Hyperradial lower bounds for the N–N–N trimer, with and without a three-body force

Three point particles, N–N–N (N is a nucleon with a spin-averaged force), are at rest in the continuum with no orbital angular momentum, symmetric in their positions. They have ħ²/2m = 20.735, and the model potential
v(r) = 1000 exp(−3r)/r − 271 exp(−1.1r)/r.
A three-body term W exp(−(ρ/2)²) depends on the hyperradius, ρ² = Σ|rᵢ − R|², where R is the centre of mass. Energies are in MeV and lengths in fm. Bound the ground-state energy E for W = −30, 0 and 7.

Bounds are rounded outwards (lower ones down, upper ones up), with Hall–Post levels rounded down and the K = 0 averages up. Gaps come from the printed numbers.

Pairs. With its coefficients rounded (the levels use them unrounded), an exact identity for the kinetic energy reads 27.65 (p₁₂² + p₁₃² + p₂₃²), with p₁₂ = (p₁ − p₂)/2 and likewise (Hall–Post). The pairs' lowest levels then give E ≥ 3 × (−2.259) = −6.777 for W ≥ 0, and a negative W can be added at its full depth.

The hyperradial bound. At fixed ρ, let U(ρ) be the lowest level of 20.735(ℒ² + 15/4)/ρ² + Σv, where the hyperangular Laplacian ℒ² is K(K + 4) on harmonics of degree K. Replacing that operator by U can only lower H, so E is above the lowest level of −20.735 d²/dρ² + U plus the three-body term. Truncating the harmonics would overestimate U. Instead, the harmonics left out lend their excess kinetic energy to the pairs, a share γ to each. With P the projector on those kept, v becomes the Schur complement [P(v + γ)⁻¹P]⁻¹ − γ, which underestimates U. Any fixed K fails far out. There one cuts a cap around each pair's collisions, with Neumann edges, and solves that pair alone, which holds for all larger ρ too. Below, the average over shapes is an uncertified overestimate of U, and the rest are lower bounds; a dash leaves it to the caps.
ρ | K = 0 average | K ≤ 6 | K ≤ 16 | K ≤ 36 | K ≤ 96 | caps
0.9 | 222.2 | 132.6 | 137.7 | 137.9 | 137.9 | −121.8
1.2 | 55.39 | 1.76 | 6.79 | 6.96 | 6.98 | −121.8
1.7 | −5.30 | −30.67 | −25.54 | −25.36 | −25.35 | −121.8
2.2 | −10.98 | −25.01 | −20.47 | −20.19 | −20.18 | −94.80
2.9 | −7.52 | −15.48 | −12.09 | −11.57 | −11.55 | −49.11
4 | −3.05 | – | −6.19 | −5.24 | −5.19 | −20.96
5 | −1.26 | – | −4.30 | −3.11 | −3.00 | −11.07
9 | 0.15 | – | – | −1.54 | −0.94 | −2.34
14 | 0.18 | – | – | – | −0.57 | −0.98
26 | 0.09 | – | – | – | – | −0.39
70 | 0.02 | – | – | – | – | −0.24
The well's bottom is at least −25.50, near ρ = 1.7. Concavity in v carries the bounds between grid points, and the radial problem uses a fine step function below them, or below the 15/4 term plus Σ min v where that is higher.

Lower bounds on E, each with its gap to the best upper bound (under Results), relative to that bound's size. Except for Hall–Post, a time covers only that row's new bounds on U, without the radial problem:
method | W = −30 | W = 0 | W = 7 | time
Hall–Post | −36.777 (233%) | −6.777 (38%) | −6.777 (72%) | 0.03 s
caps and min v | −81.2 (636%) | −70.5 (1331%) | −68.1 (1632%) | 9.8 s
K ≤ 6 | −22.2 (101%) | −18.8 (282%) | −18.2 (363%) | 2.5 s
K ≤ 16 | −11.79 (6.9%) | −5.904 (20%) | −5.01 (27%) | 3.8 s
K ≤ 36 | −11.32 (2.6%) | −5.198 (5.5%) | −4.204 (6.9%) | 5.7 s
K ≤ 96 | −11.30 (2.4%) | −5.145 (4.4%) | −4.135 (5.2%) | 16 s
At W = 0 the hyperradial bound passes Hall–Post at K ≤ 16.

Temple's bound is not used, as ⟨H²⟩ was not available in closed form. Upper bounds ⟨H⟩ come from sums of correlated Gaussians, each timed from an already tuned start:
W | Gaussians | ⟨H⟩ | time
−30 | 16 | −11.03 | 1.5 s
−30 | 48 | −11.03 | 13 s
0 | 16 | −4.926 | 1.4 s
0 | 48 | −4.927 | 13 s
7 | 16 | −3.930 | 1.6 s
7 | 48 | −3.931 | 13 s

Results. The deepest pair is in [−0.2065, −0.2064]. For W = −30, −11.30 ≤ E ≤ −11.03 (the trial state's rms ρ is 2.82); a function of ρ alone reaches −3.3. For W = 0, −5.145 ≤ E ≤ −4.927 (the trial state's rms ρ is 3.67); a function of ρ alone reaches −0.53. For W = 7, −4.135 ≤ E ≤ −3.931 (the trial state's rms ρ is 4.00); a function of ρ alone reaches −0.23.